Four estimates tested against bounds for hard-core bosons on a pentagonal bipyramid

The bonds ⟨ij⟩ are 1–2, 1–5, 1–6, 1–7, 2–3, 2–6, 2–7, 3–4, 3–6, 3–7, 4–5, 4–6, 4–7, 5–6, 5–7. N bosons, at most one to a site, have H = Σ [V nᵢnⱼ − t(bᵢ†bⱼ + bⱼ†bᵢ)]. On which side of the lowest eigenvalue E₀ do the usual estimates from three moments of a state φ fall?
  (a) N = 3; t = 1; V = −4; φ is built from a configuration of lowest energy
  (b) N = 3; t = 1; V = −1; φ is spread over all configurations
  (c) N = 3; t = 1; V = 3; φ is built from a configuration of lowest energy

Bounds are rounded outwards (lower ones down, upper ones up), while estimates and Ritz values are rounded to the nearest. Percentages come from the rounded numbers as printed.

(a) No off-diagonal element is positive, so by Perron–Frobenius some ground state is nonnegative and has every symmetry. Up to the site permutations (1 2 3 4 5), (6 7) and (1 2)(3 5), the amplitudes (with their weights) are ψ₁ on 1110000 (5), ψ₂ on 1101000 (5), ψ₃ on 1100010 (10), ψ₄ on 1010010 (10), ψ₅ on 1000011 (5). The weight w counts the configurations that share an amplitude. H is symmetric for the squared norm Σ wψ², and ⟨H⟩ = Σ wψ(Hψ)/Σ wψ². On the amplitudes, H acts as
  (Hψ)₁ = −8ψ₁ − 2ψ₂ − 4ψ₃ − 2ψ₄
  (Hψ)₂ = −2ψ₁ − 6ψ₂ − 2ψ₃ − 4ψ₄
  (Hψ)₃ = −2ψ₁ − ψ₂ − 12ψ₃ − 2ψ₄ − 2ψ₅
  (Hψ)₄ = −ψ₁ − 2ψ₂ − 2ψ₃ − 10ψ₄ − 2ψ₅
  (Hψ)₅ = −4ψ₃ − 4ψ₄ − 10ψ₅

φ = (0, 0, 1, 0, 0) has Hφ = (−4, −2, −12, −2, −4) and H²φ = (88, 52, 166, 60, 96). Its means of H, H² and H³ are −120/10, 1660/10, −25320/10, so its energy is η = −12, with variance σ² = 22 and third central moment κ = −12. In the span of φ and Hφ, the Ritz values are η + y ± √(y² + σ²) with y = κ/(2σ²), here −135/11 ± √(9/121 + 22) ≈ −16.971, −7.574, and φ's squared overlap with the lower state is p = [1 + y/√(y² + σ²)]/2 ≈ 0.471.

For any positive ψ, the lowest level is a weighted average of the entry-by-entry ratios Hψ/ψ, as the overlap of ψ with that nonnegative ground state shows. So the least ratio is a lower bound (Barta), while ⟨H⟩ is an upper bound. ψ = (41, 33, 58, 45, 56) gives Hψ = (−716, −576, −1013, −785, −972), with ratios of about −17.46, −17.45, −17.47, −17.44, −17.36. The least gives E₀ ≥ −1013/58 ≥ −17.4656, and ⟨H⟩ = (−146780 − 95040 − 587540 − 353250 − 272160)/(8405 + 5445 + 33640 + 20250 + 15680) ≤ −17.4391.

Hence −17.4656 ≤ E₀ ≤ −17.4391, a gap of 0.49% of the trial energy's depth below the best unsymmetrized configuration (at −12). Numerically (uncertified) E₀ ≈ −17.4393, so the lower bound has over 99% of the slack.

Set against that enclosure, the estimates from φ (with the Ritz values and p unrounded) are
  Weinstein, η − σ: −16.690, above E₀
  Temple, η − σ²/(β − η) with the upper Ritz value for β: −16.971, above E₀
  Davidson, which multiplies the lower Ritz value's gain on η by 2 − p: −19.601, below E₀
  connected moments, η − σ⁴/κ: 28.333, above E₀
Temple's formula has returned the lower Ritz value, an upper bound: it needs a β that is at most the second level. Weinstein's interval η ± σ always holds some level, but here not the lowest.

(b) Now
  (Hψ)₁ = −2ψ₁ − 2ψ₂ − 4ψ₃ − 2ψ₄
  (Hψ)₂ = −2ψ₁ − 3ψ₂ − 2ψ₃ − 4ψ₄
  (Hψ)₃ = −2ψ₁ − ψ₂ − 3ψ₃ − 2ψ₄ − 2ψ₅
  (Hψ)₄ = −ψ₁ − 2ψ₂ − 2ψ₃ − 4ψ₄ − 2ψ₅
  (Hψ)₅ = −4ψ₃ − 4ψ₄ − 4ψ₅

φ = (1, 1, 1, 1, 1) has Hφ = (−10, −11, −10, −11, −12) and H²φ = (104, 117, 107, 120, 132). Its means of H, H² and H³ are −375/35, 4035/35, −43455/35, so η = −75/7, with σ² = 24/49 and κ = 1416/343. The Ritz values are −13/2 ± √(3481/196 + 24/49) ≈ −10.772, −2.228, and p ≈ 0.993.

ψ = (23, 26, 24, 27, 30) gives Hψ = (−248, −280, −258, −291, −324), with ratios of about −10.78, −10.77, −10.75, −10.78, −10.8. The least gives E₀ ≥ −54/5 = −10.8, and ⟨H⟩ = (−28520 − 36400 − 61920 − 78570 − 48600)/(2645 + 3380 + 5760 + 7290 + 4500) ≤ −10.7745.

Hence −10.8 ≤ E₀ ≤ −10.7745, a gap of 0.33% of the trial energy's depth below the best unsymmetrized configuration (at −3). Numerically E₀ ≈ −10.7746, so the lower bound has over 99% of the slack.

Set against that enclosure, the estimates from φ (with the Ritz values and p unrounded) are
  Weinstein: −11.414, below E₀
  Temple: −10.772, above E₀
  Davidson: −10.772, above E₀
  connected moments: −10.772, above E₀

(c) Now
  (Hψ)₁ = 6ψ₁ − 2ψ₂ − 4ψ₃ − 2ψ₄
  (Hψ)₂ = −2ψ₁ + ψ₂ − 2ψ₃ − 4ψ₄
  (Hψ)₃ = −2ψ₁ − ψ₂ + 9ψ₃ − 2ψ₄ − 2ψ₅
  (Hψ)₄ = −ψ₁ − 2ψ₂ − 2ψ₃ + 4ψ₄ − 2ψ₅
  (Hψ)₅ = −4ψ₃ − 4ψ₄ + 4ψ₅

φ = (0, 1, 0, 0, 0) has Hφ = (−2, 1, −1, −2, 0) and H²φ = (−6, 15, −2, −6, 12). Its means of H, H² and H³ are 5/5, 75/5, 275/5, so η = 1, with σ² = 14 and κ = 12. The Ritz values are 10/7 ± √(9/49 + 14) ≈ −2.338, 5.195, and p ≈ 0.557.

ψ = (27, 53, 19, 32, 29) gives Hψ = (−84, −167, −58, −101, −88), with ratios of about −3.11, −3.15, −3.05, −3.16, −3.03. The least gives E₀ ≥ −101/32 ≥ −3.1563, and ⟨H⟩ = (−11340 − 44255 − 11020 − 32320 − 12760)/(3645 + 14045 + 3610 + 10240 + 4205) ≤ −3.1247.

Hence −3.1563 ≤ E₀ ≤ −3.1247, a gap of 0.52% of the trial energy's depth below the best unsymmetrized configuration (at 3). Numerically E₀ ≈ −3.1251, so the lower bound has 99% of the slack.

Set against that enclosure, the estimates from φ (with the Ritz values and p unrounded) are
  Weinstein: −2.742, above E₀
  Temple: −2.338, above E₀
  Davidson: −3.816, below E₀
  connected moments: −15.333, below E₀